A particle in a polyomino of 22 squares

A B C D · ·
· E F G · ·
H I J K L M
N O P Q R S
T U V · · ·

A to V are unit squares. Bound the lowest eigenvalue λ of the continuum −∇² in the lettered region, with ψ = 0 on its walls. How much does λ rise when one square is removed?

Bounds, including those on each rise, are rounded outwards (lower ones down, upper ones up). Gaps and rises come from the printed bounds.

Enlarging the region lowers λ, so the enclosing 6×5 box gives λ ≥ π²(1/36 + 1/25) ≥ 0.6689. Rounding it into a disc of the same area 22 also lowers it (Faber–Krahn), so λ ≥ 2.4048²π/22 ≥ 0.8258. Along a wall-to-wall chord of length ℓ, the kinetic energy is at least π²/ℓ² per unit probability. Summed over the axis-parallel chords through a point, 1/ℓ² is 1/36 + 1/25 = 61/900 in I, J, O and P; 1/36 + 1/16 = 13/144 in K and Q; 1/25 + 1/16 = 41/400 in B and C; 1/16 + 1/16 = 1/8 in D; 1/36 + 1/9 = 5/36 in H and N; 1/25 + 1/9 = 34/225 in E, F, U and V; and no less in A, G, L, M, R, S and T. So λ ≥ 61π²/900 ≥ 0.6689.

The inscribed 3×4 rectangle BCDEFGIJKOPQ gives λ ≤ 25π²/144 ≤ 1.714. A better trial state mixes the normalized ground states of three rectangles, each extended by zero: u₁ on BCDEFGIJKOPQ (3×4, level 1.714), u₂ on HIJNOPTUV (3×3, level 2.194) and u₃ on HIJKLMNOPQRS (6×2, level 2.742). Where they overlap, (∫uᵢuⱼ, ∫∇uᵢ·∇uⱼ) is (0.268, −0.0453) for u₁u₂; (0.492, 0.439) for u₁u₃; (0.486, 0.667) for u₂u₃. These are rounded to the safe side, and ψ = 5u₁ + 3u₂ + u₃ has ∫ψ² ≥ 50.876 and ∫|∇ψ|² ≤ 72.371, so λ ≤ 1.423.

Hersch's method gives each shared edge its own number p, and adds p∫ψ² over that edge to the energy on one side and −p∫ψ² on the other, which changes nothing in total. Each square then separates into intervals with these Robin coefficients at their ends (∞ at walls), and λ is at least the lowest square's level. The table gives each interval's two coefficients and its ground state, with rounded constants and coordinates measured within the square, and adds up the exact levels, each rounded down.

square | x ends: ground state | y ends: ground state | level ≥
A | (∞, −2.96): sinh(2.94x) | (∞, ∞): sin(πy) | −8.665 + 9.869 = 1.204
B | (2.96, −0.57): sin(0.622x + 0.21) | (−0.72, ∞): sin(0.891(1−y)) | 0.386 + 0.794 = 1.180
C | (0.57, 0.65): cos(1.05x − 0.50) | (−0.98, ∞): sin(0.244(1−y)) | 1.104 + 0.059 = 1.163
D | (−0.65, ∞): sin(0.990(1−x)) | (−0.93, ∞): sin(0.455(1−y)) | 0.979 + 0.207 = 1.186
E | (∞, −0.4): sin(1.26x) | (−0.67, 0.72): sinh(0.652(1−y) + 1.5) | 1.598 − 0.426 = 1.172
F | (0.4, 0.49): cos(0.909x − 0.41) | (−0.28, 0.98): sin(0.586(1−y) + 0.54) | 0.826 + 0.343 = 1.169
G | (−0.49, ∞): sin(1.18(1−x)) | (−0.6, 0.93): sinh(0.454(1−y) + 0.53) | 1.382 − 0.206 = 1.176
H | (∞, −1.38): sinh(1.11x) | (−0.03, ∞): sin(1.55(1−y)) | −1.231 + 2.407 = 1.176
I | (1.38, −0.26): sin(0.741x + 0.49) | (0.06, 0.67): cos(0.784y − 0.076) | 0.548 + 0.614 = 1.162
J | (0.26, 0.43): cos(0.804x − 0.31) | (0.26, 0.28): cos(0.719y − 0.35) | 0.646 + 0.516 = 1.162
K | (−0.43, 1.43): sin(0.536(1−x) + 0.36) | (0.36, 0.6): cos(0.937y − 0.37) | 0.287 + 0.877 = 1.164
L | (−1.43, 1.34): cosh(1.44(1−x) + 1.7) | (0.42, ∞): sin(1.80(1−y)) | −2.061 + 3.240 = 1.179
M | (−1.34, ∞): sinh(1.05(1−x)) | (−0.09, ∞): sin(1.51(1−y)) | −1.093 + 2.284 = 1.191
N | (∞, −0.82): sin(0.722x) | (0.8, 0.03): cos(0.814y − 0.78) | 0.520 + 0.662 = 1.182
O | (0.82, −0.03): cos(0.775x − 0.81) | (0.83, −0.06): cos(0.754y − 0.83) | 0.600 + 0.568 = 1.168
P | (0.03, 0.73): cos(0.786x − 0.038) | (1.37, −0.26): sin(0.738y + 0.49) | 0.618 + 0.544 = 1.162
Q | (−0.73, 0.78): sinh(0.715(1−x) + 1.6) | (∞, −0.36): sin(1.30y) | −0.512 + 1.692 = 1.180
R | (−0.78, 1.45): sinh(0.615(1−x) + 0.45) | (∞, −0.42): sin(1.25y) | −0.379 + 1.551 = 1.172
S | (−1.45, ∞): sinh(1.22(1−x)) | (∞, 0.09): sin(1.63y) | −1.478 + 2.644 = 1.166
T | (∞, −0.79): sin(0.777x) | (∞, −0.8): sin(0.759y) | 0.604 + 0.576 = 1.180
U | (0.79, 0.05): cos(0.825x − 0.76) | (∞, −0.83): sin(0.702y) | 0.679 + 0.492 = 1.171
V | (−0.05, ∞): sin(1.54(1−x)) | (∞, −1.37): sinh(1.09y) | 2.366 − 1.196 = 1.170

Hence λ ≥ 1.162, set by I, J and P. Subdividing tightens this. Each row below uses the optimal p on its grid for the lower bound, and Rayleigh–Ritz with piecewise biquadratic functions for the upper one. Graded parts grow as 1:3:5:… from both ends.

parts per side | numbers p | functions | lower | upper | gap/upper | time
1 | 32 | 65 | 1.167 | 1.261 | 7.5% | 10 ms
2 equal | 152 | 305 | 1.204 | 1.252 | 3.8% | 30 ms
4 equal | 656 | 1313 | 1.226 | 1.248 | 1.8% | 80 ms
8 equal | 2720 | 5441 | 1.2368 | 1.2462 | 0.75% | 0.3 s
8 graded | 2720 | 5441 | 1.2402 | 1.2454 | 0.42% | 0.3 s
16 graded | 11072 | 22145 | 1.2437 | 1.2453 | 0.13% | 1.9 s

The certificate's 1.162 closes 80% of the gap between Faber–Krahn's 0.8258 and the upper bound 1.2453.

Removing a square can only raise λ. The same method encloses the new level, here for seven of the squares, favouring the well-occupied ones, beside the (uncertified) probability that each held before. Rises are measured from [1.2437, 1.2453].

removed | probability | lower | upper | rise
F | 12% | 1.803 | 1.807 | 44% to 46%
G | 4.0% | 1.564 | 1.569 | 25% to 27%
I | 12% | 2.122 | 2.130 | 70% to 72%
J | 20% | 2.655 | 2.661 | 113% to 114%
K | 8.7% | 1.781 | 1.785 | 43% to 44%
N | 2.2% | 1.408 | 1.412 | 13% to 14%
P | 12% | 1.996 | 2.002 | 60% to 61%